N-representability conditions along a potential curve: starting from 7 electrons in 6 orbitals of the radical cation of pyridazine with its C2–H8 bond stretched to 1.25 Å

We compare three geometries.
A. C₄H₄N₂⁺, the radical cation of pyridazine (SMILES c1ccnnc1, with its heavy atoms numbered from the left), with its C2–H8 bond stretched from 1.08 to 1.25 Å. It lies in the xy plane. Bond lengths in Å: C1–C2 1.38; N4–N5 1.23; C1–C6 1.40.
B. C₄H₄N₂⁺, the radical cation of pyridazine, with its C2–H8 bond stretched from 1.08 to 1.70 Å. It lies in the xy plane. Bond lengths in Å: C1–C2 1.38; N4–N5 1.23; C1–C6 1.40.
C. C₄H₄N₂⁺, the radical cation of pyridazine, with its C2–H8 bond stretched from 1.08 to 2.45 Å. It lies in the xy plane. Bond lengths in Å: C1–C2 1.38; N4–N5 1.23; C1–C6 1.41.

We keep 7 electrons in 6 localized ROHF/6-31G orbitals of the doublet, and freeze the other 34. Filled in the mean field: 1 = σ(C2–H8), 2 = π(N4–N5), 3 = πz(C2–C1–C6). Half filled: 4 = π*(N4–N5). Empty: 5 = πz*(C1–C2), 6 = σ*(C2–H8).

H = Σ h_pq E_pq + ½ Σ (pq|rs)(E_pq E_rs − δ_qr E_ps), where E_pq = a_p†a_q + b_p†b_q, and a and b annihilate up and down electrons. Our bounds are for this finite model, defined by these rounded integrals, with h_pq = h_qp, (pq|rs) = (qp|rs) = (rs|pq) and all others zero. Repulsion integrals under 8 were replaced by their mean field. All energies are in millihartree. H leaves out the nuclear repulsion and the frozen electrons' energy, which change with the geometry, so only the gaps can be compared between geometries. Each integral is given at A/B/C.
h11 = −2646/−2330/−2099, h22 = −2590/−2562/−2566, h33 = −2358/−2292/−2258, h44 = −2329/−2316/−2271, h55 = −2149/−2075/−2027, h66 = −1916/−1914/−1806, h12 = −23/−18/−28, h14 = −26/−47/−91, h16 = −222/−257/−327, h24 = −25/−11/−18, h26 = 20/9/29, h35 = 181/154/140, h46 = 0/13/72
(11|11) = 639/535/449, (11|22) = 169/163/162, (11|33) = 326/294/279, (11|44) = 170/164/166, (11|55) = 388/364/343, (11|66) = 607/522/431, (22|22) = 529/542/528, (22|33) = 219/218/221, (22|44) = 509/500/496, (22|55) = 230/226/229, (22|66) = 166/157/147, (33|33) = 388/389/389, (33|44) = 217/220/218, (33|55) = 404/396/396, (33|66) = 315/279/245, (44|44) = 519/524/500, (44|55) = 228/225/224, (44|66) = 166/158/154, (55|55) = 454/458/460, (55|66) = 374/346/297, (66|66) = 631/565/491
(13|13) = 14/11/11, (14|14) = 0/0/14, (15|15) = 26/24/24, (16|16) = 160/162/167, (24|24) = 178/169/171, (35|35) = 100/96/95, (36|36) = 8/0/0, (46|46) = 0/0/12, (56|56) = 18/17/14
(11|14) = −31/−30/−33, (11|16) = 21/35/63, (11|24) = 12/9/11, (11|26) = 0/8/0, (11|35) = −99/−85/−78, (11|46) = 16/18/16, (22|14) = 23/29/49, (22|16) = 25/28/31, (22|24) = 17/47/21, (22|26) = −11/−15/−17, (22|46) = −16/−24/−38, (33|16) = 69/75/87, (33|24) = 0/−8/0, (33|46) = 0/0/−14, (44|14) = 23/32/48, (44|16) = 23/25/25, (44|24) = −17/−38/−25, (44|26) = −9/−9/−12, (44|46) = −15/−22/−35, (55|16) = 95/110/124, (55|35) = −33/−44/−49, (55|46) = 0/0/−15, (66|14) = −31/−34/−43, (66|16) = −18/−21/−32, (66|24) = 13/9/12, (66|26) = 8/8/9, (66|35) = −94/−79/−62, (66|46) = 19/25/36
(12|24) = 11/13/23, (13|15) = −18/−15/−15, (13|36) = 9/8/0, (13|56) = −14/−12/−11, (14|16) = 0/10/14, (14|46) = 0/0/−10, (15|36) = −13/−11/−10, (15|56) = 20/19/18, (16|35) = −37/−40/−44, (16|46) = −14/−19/−31, (24|26) = 0/−10/−15, (24|35) = −11/−10/−10, (36|56) = −12/−10/−8

We want one set of conditions that bounds the energy E of the lowest doublet well at all three geometries. Which are needed where? The variational 2-RDM (two-electron reduced density matrix) lower bound, or bootstrap, is a semidefinite program. Its unknowns are the one- and two-body moments (expectation values), and it minimizes ⟨H⟩ under conditions that the true state meets. The moments that it finds, the minimizer, need not be those of any state. They can be taken real, and averaged over spin rotations and the changes of orbitals' signs that leave H unchanged. For an open shell, averaging over rotations makes the program smaller but the bound weaker. We start with the sum rules ⟨N⟩ = 7, ⟨E_pq N⟩ = 7⟨E_pq⟩ and ⟨S²⟩ = ¾, and with ⟨O†O⟩ ≥ 0 for every O that removes two electrons (the P condition), adds two (Q) or moves one (G). At each step we try further conditions, going on to larger ones, up to a limit, if none gains much. We shortlist them by their results, and from that list keep the cheapest that lowers the largest gap at least nine tenths as much as the best.

For orbital 1, say, α1 = a1†a1, β1 = b1†b1, α1′ = 1 − α1, n1 = E11, m1 = 2 − n1, S1 is its spin, and z1, s1 and d1 project on zero, single and double occupation. Numbers are computed in floating point unless they are called proved. Proved bounds are rounded outwards. Unproved energies and gains can be off by 1 in their last digit, as we round them so that they add up. Working uses the printed numbers, an expectation value given without working uses the unrounded moments, and a 0 may be a small number rounded.

The upper bounds come from trial states. Their main configurations are given as the number of electrons in each orbital, with their weights rounded down.
At A, the lowest doublet eigenvector is at −11553.529, with 222100 96.8%, 220120 1.5%, 022102 1.2%, 121111 0.23%, 211210 0.03%, 221110 0.03%.
At B, the lowest doublet eigenvector is at −10990.453, with 222100 94.0%, 022102 3.7%, 220120 1.3%, 121111 0.43%, 122101 0.11%, 122002 0.08%.
At C, the lowest doublet eigenvector is at −10636.749, with 222100 81.2%, 022102 11.7%, 122101 3.5%, 220120 1.1%, 121111 0.75%, 122002 0.57%.

Step 1. P, Q and G leave gaps of 2.064, 3.329 and 6.198.

We look at A. We show a few of the moments, rounded, in units of 10⁻⁴. We mostly pick ones that differ a lot from the trial state's, or that a test below depends on.
moment | meaning | trial state | minimizer
z1 | σ(C2–H8) empty | 128 | 145
m1n5 | holes in σ(C2–H8) times electrons in πz*(C1–C2) | 46 | 141
S1·S4 | spin correlation of σ(C2–H8) and π*(N4–N5) | 0 | −95
S3·S4 | spin correlation of πz(C2–C1–C6) and π*(N4–N5) | 0 | 64
E53² | a pair from πz(C2–C1–C6) to πz*(C1–C2) | −2472 | −2595
E61² | a pair from σ(C2–H8) to σ*(C2–H8) | −2216 | −2301
E31E65 | electrons from σ(C2–H8) to πz(C2–C1–C6) and from πz*(C1–C2) to σ*(C2–H8) | 216 | 285
Against the trial state, the minimizer changes the terms of H that move no electrons by +2.72. Among the others, it saves most on moving a pair from σ(C2–H8) to σ*(C2–H8) (−1.36), then a pair from πz(C2–C1–C6) to πz*(C1–C2) (−1.22), then two electrons from σ(C2–H8) and πz(C2–C1–C6) to πz*(C1–C2) and σ*(C2–H8) (−0.97).

To find the numbered tests, we scan thousands of simple inequalities at the minimizer, and pick a few that it breaks, favouring short ones with a large estimated gain.

Erdahl's T2 condition is ⟨O†O + OO†⟩ ≥ 0 for any sum O of products of a creator followed by two annihilators. The three-body terms cancel.
(1) This tests the amplitude for moving two electrons from σ(C2–H8) and πz*(C1–C2) to πz(C2–C1–C6) and σ*(C2–H8) with the T2 operators u = b1†a1a6 and v = b3†a1a5, writing (u,v) for ⟨u†v + vu†⟩.
(u,u) = ⟨α1β1′α6 + α1′β1α6′⟩ = ⟨α1′ − α1′β1′ − α1′α6 + β1′α6⟩ = 150 − 145 − 148 + 143 = 0
(v,v) = ⟨α1β3′α5 + α1′β3α5′⟩ = ⟨α1′ − α1′β3′ − α1′α5 + β3′α5⟩ = 150 − 33 − 33 + 179 = 263
(u,v) = ⟨−a6†b3†b1a5⟩ = −64
For O = 5u + v, (O,O) = 25(0) + 263 + 10(−64) = −377, which is impossible. The trial state gives 36.

We look at B.
moment | meaning | trial state | minimizer
m3n5 | holes in πz(C2–C1–C6) times electrons in πz*(C1–C2) | 606 | 755
S1·S4 | spin correlation of σ(C2–H8) and π*(N4–N5) | 2 | −105
S3·S4 | spin correlation of πz(C2–C1–C6) and π*(N4–N5) | 0 | 58
E53² | a pair from πz(C2–C1–C6) to πz*(C1–C2) | −2327 | −2557
E61E53 | electrons from σ(C2–H8) to σ*(C2–H8) and from πz(C2–C1–C6) to πz*(C1–C2) | 948 | 1120
Against the trial state, the minimizer changes the terms of H that move no electrons by +4.24. Among the others, it saves most on moving a pair from πz(C2–C1–C6) to πz*(C1–C2) (−2.21), then two electrons from σ(C2–H8) and πz(C2–C1–C6) to πz*(C1–C2) and σ*(C2–H8) (−1.64), then a pair from σ(C2–H8) to πz*(C1–C2) (−1.19).

(2) X = α3′ + α4 − α5 takes integer values, so X(X − 1) ≥ 0.
⟨½X(X − 1)⟩ = ⟨α5 + α3′α4 − α3′α5 − α4α5⟩ = 198 + 93 − 196 − 127 = −32, which is impossible. The trial state gives 8.2.

We look at C.
moment | meaning | trial state | minimizer
d5 | πz*(C1–C2) doubly occupied | 145 | 211
S1·S4 | spin correlation of σ(C2–H8) and π*(N4–N5) | −257 | −445
S1·S5 | spin correlation of σ(C2–H8) and πz*(C1–C2) | 7 | 43
S4·S5 | spin correlation of π*(N4–N5) and πz*(C1–C2) | −11 | 65
E61E53 | electrons from σ(C2–H8) to σ*(C2–H8) and from πz(C2–C1–C6) to πz*(C1–C2) | 920 | 1342
Against the trial state, the minimizer changes the terms of H that move no electrons by +7.04. Among the others, it saves most on moving two electrons from σ(C2–H8) and πz(C2–C1–C6) to πz*(C1–C2) and σ*(C2–H8) (−3.77), then an electron from σ(C2–H8) to σ*(C2–H8) (−3.51), then an electron from σ(C2–H8) to π*(N4–N5) (−2.76).

(3) W = S5·S6 − S1·S5 vanishes unless πz*(C1–C2) has an unpaired electron. If only orbital 6 has one too, W ≥ −¾, and if only 1 has, W ≥ −¼. If both have, W is 0 in the quartet and ±½√3 in the doublets. So, rounding down, W ≥ −⅞ s5.
⟨⅞ s5 + S5·S6 − S1·S5⟩ = ⅞(51) + (−44) − 43 ≈ −42, which is impossible. The trial state gives 24.6. Mixing in 42/66.6 ≈ 63% of the trial state would repair it, so alone it can close at most that much of the gap.

(4) The spin of σ(C2–H8) can couple to πz*(C1–C2) only while that holds one electron, and S1·S5 is −¾ in a singlet and ¼ in a triplet. So S1·S5 ≤ ¼ s5.
⟨¼ s5 − S1·S5⟩ = ¼(51) − 43 ≈ −30, which is impossible. The trial state gives 17.2.

T1 is like T2, but for products of three annihilators. Braces limit O to some orbitals. Three sets in braces give the orbitals for each of O's three factors. Doublet or quartet limits O to that spin. We can ask that a few orbitals have a positive reduced density matrix, with only the electron numbers and spins that the other orbitals can complete. Its higher moments are new unknowns, shared with any other condition on those orbitals.
A condition's cost is its number of Lagrange multipliers: one for an equation or inequality, and r(r + 1)/2 for each spin block with r rows, which makes 2034 for P, Q and G. Its gain is the rise in the bound when we add it and solve again.
To search for good orbitals for a type of condition, we estimate the gains of many choices at one geometry, solve with up to three of the most promising, and list the best at that geometry. Other candidates may just take the orbitals of a numbered test. In all we solve with 20 conditions, and list 13.
condition | cost | gain at A | gain at B | gain at C | largest gap
(1) alone | 1 | 0.467 | 0.157 | 0.000 | 6.198
(3) alone | 1 | 0.011 | 0.044 | 0.202 | 5.996
(1) with any coefficients | 3 | 0.471 | 0.157 | 0.000 | 6.198
density matrix of {1,5} | 15 | 0.049 | 0.084 | 0.099 | 6.099
(2) for every choice of orbitals | 60 | 0.099 | 0.172 | 0.111 | 6.087
density matrix of {3,4,5} | 104 | 0.114 | 0.197 | 0.187 | 6.011
density matrix of {1,3,5} | 104 | 0.723 | 1.262 | 1.449 | 4.749
doublet T2 on {3,5}†{1,6}{5,6} | 105 | 0.766 | 1.173 | 0.879 | 5.319
(3) for every choice of orbitals | 120 | 0.182 | 0.246 | 0.289 | 5.909
T1 on {1,3,5,6} | 220 | 1.478 | 1.983 | 2.856 | 3.342
T1 on {1,6}{5,6}{1,3,4,5} | 281 | 1.632 | 2.127 | 3.043 | 3.155
density matrices of {1,3,5}, {1,3,6} and {1,4,6} | 312 | 1.394 | 1.917 | 2.960 | 3.238
doublet T2 on {1,5,6}†{1,4,6}{1,4,6} | 378 | 0.031 | 0.149 | 1.087 | 5.111
We keep T1 on {1,3,5,6}, and the gaps become 0.586, 1.346 and 3.342.

Step 2. The largest gap is at C.
moment | meaning | trial state | minimizer
d5 | πz*(C1–C2) doubly occupied | 145 | 154
S4·S5 | spin correlation of π*(N4–N5) and πz*(C1–C2) | −11 | 69
S4·S6 | spin correlation of π*(N4–N5) and σ*(C2–H8) | 65 | −26
E61 | an electron from σ(C2–H8) to σ*(C2–H8) | −992 | −938
E41E64 | electrons from σ(C2–H8) to π*(N4–N5) and from π*(N4–N5) to σ*(C2–H8) | 2695 | 3909

(5) The spin of π*(N4–N5) can couple to πz*(C1–C2) only while that holds one electron. So S4·S5 ≤ ¼ s5.
⟨¼ s5 − S4·S5⟩ = ¼(116) − 69 = −40, which is impossible. The trial state gives 36.

(6) This tests the amplitude for moving an electron from σ(C2–H8) to σ*(C2–H8) with the T2 operators u = b6†a1a6, v = b5†a1a5 and w = b4†a4a6.
(u,u) = ⟨α1α6β6′ + α1′α6′β6⟩ = ⟨α6 − α1′α6 + α1′β6 − α6β6⟩ = 1567 − 1419 + 1371 − 1310 = 209
(v,v) = ⟨α1α5β5′ + α1′α5′β5⟩ = ⟨α5 − α1′α5 + α1′β5 − α5β5⟩ = 212 − 44 + 53 − 154 = 67
(w,w) = ⟨α4β4′α6 + α4′β4α6′⟩ = ⟨β4 − α4β4 + α4α6 − β4α6⟩ = 4975 − 55 + 743 − 761 = 4902
(u,v) = ⟨−a5†b6†b5a6⟩ = −47
(u,w) = ⟨−a4†b6†b4a1⟩ = −1140
(v,w) = 0
For O = 5u + 2v + w, (O,O) = 25(209) + 4(67) + 4902 + 20(−47) + 10(−1140) + 4(0) = −1945, which is impossible. The trial state gives 1897.

We solve with 13 conditions, and list 8.
condition | cost | gain at A | gain at B | gain at C | largest gap
(6) with any coefficients | 6 | 0.000 | 0.011 | 0.224 | 3.118
density matrix of {4,5} | 15 | 0.018 | 0.053 | 0.022 | 3.320
T1 on {1,2,4,6} | 220 | 0.211 | 0.346 | 1.402 | 1.940
T1 on {1,4}{1,3,4}{4,5,6} | 259 | 0.262 | 0.377 | 0.901 | 2.441
density matrices of {1,3,5}, {1,4,6} and {3,4,5} | 312 | 0.275 | 0.462 | 1.613 | 1.729
T1 on {1,4}{5,6}{1,3,4,5,6} | 336 | 0.306 | 0.401 | 1.405 | 1.937
doublet T2 on {1,4,6} | 378 | 0.065 | 0.096 | 0.974 | 2.368
T2 on {4,5,6}†{1,4}{5,6} | 378 | 0.119 | 0.174 | 0.312 | 3.030
We keep the density matrices of {1,3,5}, {1,4,6} and {3,4,5}, and the gaps become 0.311, 0.884 and 1.729.

Step 3. The largest gap is at C.
moment | meaning | trial state | minimizer
S1·S3 | spin correlation of σ(C2–H8) and πz(C2–C1–C6) | −55 | −73
S3·S4 | spin correlation of πz(C2–C1–C6) and π*(N4–N5) | 1 | 18
S4·S5 | spin correlation of π*(N4–N5) and πz*(C1–C2) | −11 | 12
E41 | an electron from σ(C2–H8) to π*(N4–N5) | 372 | 440
E61E53 | electrons from σ(C2–H8) to σ*(C2–H8) and from πz(C2–C1–C6) to πz*(C1–C2) | 920 | 1160

T2′ extends T2 by letting each of its two squares add its own single annihilators, on any of the same orbitals, to O.
We solve with 21 conditions, and list 8.
condition | cost | gain at A | gain at B | gain at C | largest gap
doublet T2 on {1,2,6}†{3,5}{3,5} | 78 | 0.000 | 0.001 | 0.016 | 1.713
density matrix of {1,3,6} | 104 | 0.074 | 0.155 | 0.065 | 1.664
density matrix of {1,2,6} | 104 | 0.000 | 0.022 | 0.134 | 1.595
T2′ on {1,4,5}†{3}{5} | 111 | 0.003 | 0.004 | 0.001 | 1.728
T1 on {1,4,6}{1,4,6}{3,4,5,6} | 379 | 0.061 | 0.156 | 0.329 | 1.400
T2′ on {3,5}†{1,4,6}{1,4,6} | 427 | 0.001 | 0.038 | 0.243 | 1.486
T2′ on {1,2,6} | 606 | 0.000 | 0.003 | 0.046 | 1.683
T1 on {1,3,4,5,6} | 875 | 0.115 | 0.332 | 0.503 | 1.226
We keep T1 on {1,3,4,5,6}, and the gaps become 0.196, 0.552 and 1.226.

Step 4. The largest gap is at C.
moment | meaning | trial state | minimizer
S1·S4 | spin correlation of σ(C2–H8) and π*(N4–N5) | −257 | −298
S3·S4 | spin correlation of πz(C2–C1–C6) and π*(N4–N5) | 1 | 15
S4·S5 | spin correlation of π*(N4–N5) and πz*(C1–C2) | −11 | 11
E41 | an electron from σ(C2–H8) to π*(N4–N5) | 372 | 446
E61E53 | electrons from σ(C2–H8) to σ*(C2–H8) and from πz(C2–C1–C6) to πz*(C1–C2) | 920 | 1052

We solve with 18 conditions, and list 9.
condition | cost | gain at A | gain at B | gain at C | largest gap
T2′ on {1,2,6}†{6}{1,2,6} | 252 | 0.000 | 0.005 | 0.032 | 1.194
density matrices of {1,2,3}, {1,2,5}, {1,2,6} and {2,4,6} | 416 | 0.006 | 0.018 | 0.137 | 1.089
T2′ on {1,2,6} | 606 | 0.000 | 0.007 | 0.054 | 1.172
T1 on {1,4,6}{1,2,5,6}{2,4,5,6} | 796 | 0.001 | 0.038 | 0.147 | 1.079
density matrix of {1,2,4,6} | 846 | 0.023 | 0.142 | 0.361 | 0.865
T1 on {1,2,4,5,6} | 875 | 0.001 | 0.040 | 0.155 | 1.071
T2′ on {1,2,4,6}†{1,4,6}{2,4,6} | 2380 | 0.003 | 0.060 | 0.194 | 1.032
all of T1 | 2695 | 0.017 | 0.114 | 0.343 | 0.883
quartet T2 | 4095 | 0.039 | 0.129 | 0.346 | 0.880
We keep the density matrix of {1,2,4,6}, and the gaps become 0.173, 0.410 and 0.865.

Step 5. The largest gap is at C.
moment | meaning | trial state | minimizer
S1·S4 | spin correlation of σ(C2–H8) and π*(N4–N5) | −257 | −282
S3·S4 | spin correlation of πz(C2–C1–C6) and π*(N4–N5) | 1 | 15
S4·S5 | spin correlation of π*(N4–N5) and πz*(C1–C2) | −11 | 11
E61 | an electron from σ(C2–H8) to σ*(C2–H8) | −992 | −994
E51E63 | electrons from σ(C2–H8) to πz*(C1–C2) and from πz(C2–C1–C6) to σ*(C2–H8) | 671 | 792

We solve with 9 conditions, and list 5.
condition | cost | gain at A | gain at B | gain at C | largest gap
T1 on {1,2,3,5,6} | 875 | 0.001 | 0.004 | 0.012 | 0.853
all of T1 | 2695 | 0.008 | 0.039 | 0.117 | 0.748
T2′ on {1,2,3,5,6}†{3,5}{2,3,4,5,6} | 4908 | 0.033 | 0.041 | 0.029 | 0.836
doublet T2 on {1,3,4,5,6}†{1,4,5}{1,3,4,5,6} | 5565 | 0.009 | 0.043 | 0.153 | 0.712
T2′ on {1,4,5,6}†{1,3,4,5}{1,4,5,6} | 6073 | 0.035 | 0.079 | 0.238 | 0.627
We keep T2′ on {1,4,5,6}†{1,3,4,5}{1,4,5,6}, and the gaps become 0.138, 0.331 and 0.627.

The non-parallelity error, the largest gap less the smallest, has gone from 4.134 to 0.489. For comparison, P, Q and G would leave 0.185, 0.455 and 0.900 with all of T1 at a cost of 2695, or 0.023, 0.098 and 0.207 with all of T2′ at a cost of 30201.

For the member of the multiplet with Sz = S, which S₊ annihilates, instead of the average over rotations, P, Q and G alone would cost 5772 and leave an energy gap of 1.767 at A, 2.634 at B and 3.463 at C.

For the conditions that we kept, the Lagrange multipliers write H as a constant plus terms with nonnegative expectation values (a sum-of-squares certificate, too long to print). Rounding them and the trial states, checking in exact arithmetic and rounding the result outwards proves −11553.668 ≤ E(A) ≤ −11553.529, −10990.785 ≤ E(B) ≤ −10990.452 and −10637.377 ≤ E(C) ≤ −10636.749.
Evaluating the certificate in the trial state shows where the remaining gap at C is, rounded so as to add up: 0.010 in P, 0.020 in Q, 0.222 in G, 0.033 in the density matrices of {1,3,5}, {1,4,6} and {3,4,5}, 0.136 in T1 on {1,3,4,5,6}, 0.086 in the density matrix of {1,2,4,6} and 0.120 in T2′ on {1,4,5,6}†{1,3,4,5}{1,4,5,6}. The other condition has under 0.001.